Delsarte–Yudin and Cohn–Woo three-point bounds for 21 axes on ℝP³ with the Riesz repulsion 1/r⁴

N = 21 undirected axes in ℝ⁴ act as classical particles. Two at an angle θ have the distance r = sin θ. (As unit quaternions they are orientations of a rigid body, and θ is half the rotation angle.) The energy E sums 1/r⁴ over all 210 pairs, and E₀ is its minimum.

Bounds are rounded outwards (lower ones down, upper ones up). The percentages that pairs and triples leave or close come from the printed bounds, and shares of the slack are rounded so that they add up.

With t = cos²θ, a pair has f(t) = 1/(1 − t)². The zonal polynomials of ℝP³ are P₁ = (4t − 1)/3, P₂ = (16t² − 12t + 1)/5, P₃ = (64t³ − 80t² + 24t − 1)/7, P₄ = (256t⁴ − 448t³ + 240t² − 40t + 1)/9, … By the addition theorem, each structure factor S_k = 1 + (2/21) Σ_pairs P_k(t) is a sum of squares. For h = Σ c_k P_k,
E = 220.5 c₀ − 10.5 h(1) + Σ_pairs (f − h) + 10.5 Σ_(k≥1) c_k S_k,
so E₀ ≥ 220.5 c₀ − 10.5 h(1) if h ≤ f and c₁, c₂, … ≥ 0.

Where should h touch f? The uniform moments are ⟨t^j⟩ = 1/4, 1/8, 5/64, 7/128, … If S₁ to S_m vanished, a particle's 20 partners would have Σ t^j = 21⟨t^j⟩ − 1 = 17/4, 13/8, 41/64, 19/128, … up to j = m. Rule m, the Gauss or Radau quadrature for these sums, puts w partners at each root t of a polynomial. As f's derivatives are nonnegative, its Hermite interpolant there is an h ≤ f. Each has c_k ≥ 0, and proves E₀ ≥ 10.5 Σ w f. The last column is the rule's own 1 + Σ w P_(m+1)(t), which no real configuration can make negative. All entries are calculated from the unrounded t and w.
m | polynomial | t (w) | f(t) | lower bound | S_(m+1)
1 | 80t − 17 | 0.213 (20) | 1.612 | 338.6 | −2.3
2 | t(34t − 13) | 0 (8.88), 13/34 (11.12) | 1.000, 2.621 | 399.22 | −0.18
3 | 176t² − 72t + 1 | 0.014 (9.58), 0.395 (10.42) | 1.029, 2.729 | 402.13 | 3.0
At m = 4, the rule has a root outside (0, 1). Rule 3 has S₅ = 0.33, S₆ = 0.15, S₇ = 1.8, S₈ = 1.2, S₉ = 0.67, and nothing negative up to k = 16, so by duality those degrees add nothing.

For an explicit h of degree 3, round the nodes to 0.01, 0.01, 0.39, 0.39 (doubled where h is tangent). Calculated unrounded and shown to 4 decimals, f's divided differences are
order 0: 1.0203, 1.0203, 2.6874, 2.6874
order 1: 2.0612, 4.3872, 8.8113
order 2: 6.1211, 11.6423
order 3: 14.5296
h = 1.0203 + 2.0612(t − 0.01) + 6.1211(t − 0.01)² + 14.5296(t − 0.01)²(t − 0.39)
= 0.9997 + 2.0536t + 0.1639t² + 14.5296t³
= 2.6688 + 7.7621 P₁ + 5.7269 P₂ + 1.5892 P₃.
Here f − h = (t − 0.01)²(t − 0.39)² f⁽⁴⁾(ξ)/24 ≥ 0, h(1) = 17.747 and E₀ ≥ 402.1.

Could real particles follow rule 3? Call its shells A, B. The polynomials ℓ_a = Σ ℓ_ak P_k that are 1 on shell a and 0 on the others are 0.3805 − 1.9721 P₁, 0.6195 + 1.9721 P₁. Sums of their products would be uniform averages, so a pair in shell c, at t, would carry 21 Σ ℓ_ak ℓ_bk P_k(t)/n_k − ℓ_a(1)δ_bc − ℓ_b(1)δ_ac triangles with the other sides a and b, where n_k = 1, 9 counts harmonics. The table uses the unrounded t and ℓ.
ab on c | Gram determinant (best signs) | count
AA on A | 0.96 | 3.373
AB on A | 0.595 | 5.209
BB on A | 0.291 | 5.209
AA on B | 0.595 | 4.791
AB on B | 0.291 | 4.791
BB on B | 0.312 | 4.627
The counts aren't all integers.

For three distinct particles x, y, z let u = x·y, v = x·z, p = y·z − uv and q = (1 − u²)(1 − v²). The zonal polynomials of the azimuths about x become Q₀ = 1, Q₁ = p, Q₂ = (3p² − q)/2, Q₃ = (5p³ − 3pq)/2, Q₄ = (35p⁴ − 30p²q + 3q²)/8, Q₅ = (63p⁵ − 70p³q + 15pq²)/8, … Averaged over triples, for i, j of the parity of k, M_k[i, j] = 19⟨u^i v^j Q_k⟩ + ⟨u^(i+j) (1 − u²)^k⟩ is positive semidefinite, by the same addition theorem, and the Gram determinant requires q ≥ p². A semidefinite program adds this up to total degree D, and interval arithmetic verifies its bound.
D | moments | nearest shells t (w) with w > 0.06, uncertified | lower bound | seconds
12 | 33 | 0 (3.6), 0.02 (6), 0.38 (6.5), 0.42 (3.9) | 402.35 | 0.3
16 | 63 | 0 (4.5), 0.03 (4.9), 0.16 (0.6), 0.4 (9.8), 0.47 (0.2) | 403.36 | 0.9
20 | 107 | 0.0003 (4.4), 0.03 (5), 0.14 (0.5), 0.34 (2.2), 0.41 (7.9) | 404.06 | 3.9
24 | 168 | 0.01 (7.7), 0.07 (2.1), 0.32 (1.5), 0.41 (8.7) | 404.18 | 38

The best of 1000 numerical descents has, numerically, 4 kinds of site (8 + 6 + 6 + 1). Its pairs lie at t = 0 (×45), 0.021 (×24), 0.028 (×12), 0.034 (×4), 0.045 (×12), 0.166 (×6), 1/4 (×12), 0.367 (×12), 0.394 (×24), 0.408 (×8), 0.417 (×24), 0.444 (×24), 0.445 (×3), where f = 1.000, 1.043, 1.058, 1.071, 1.096, 1.439, 1.778, 2.494, 2.726, 2.858, 2.940, 3.231, 3.250 (at the unrounded t). Its verified energy gives 404.18 ≤ E₀ ≤ 406.22. Pairs alone leave 1.0% of the upper bound. Triples close 5.4% of that at D = 12, 30.1% at D = 16, 47.2% at D = 20 and 50.1% at D = 24, leaving 0.50%.

At D = 16 the gain over pairs (uncertified) falls to 60% without M₁, 59% without M₂, 88% without M₃ and 67% without M₄. It stays above 95% without any one of q ≥ p², M₀ and M₅. These tests don't cover the other constraints. At D = 24, S₁ to S₅ are 0, 0.00019, 0.086, 2.8, 0.45 in the relaxed optimum (where 0 means under 10⁻⁴) and 2.0×10⁻⁵, 0.022, 0.094, 2.7, 0.45 in the trial. On the trial, the certificate's slack comes from M₄ (29%), penalized triangles (23%), M₂ (22%), M₃ (8%), M₆ (6%) and smaller terms (12%). No pair's slack can exceed the gap, so interval bounds on it show that a ground state has every r ≥ 0.35.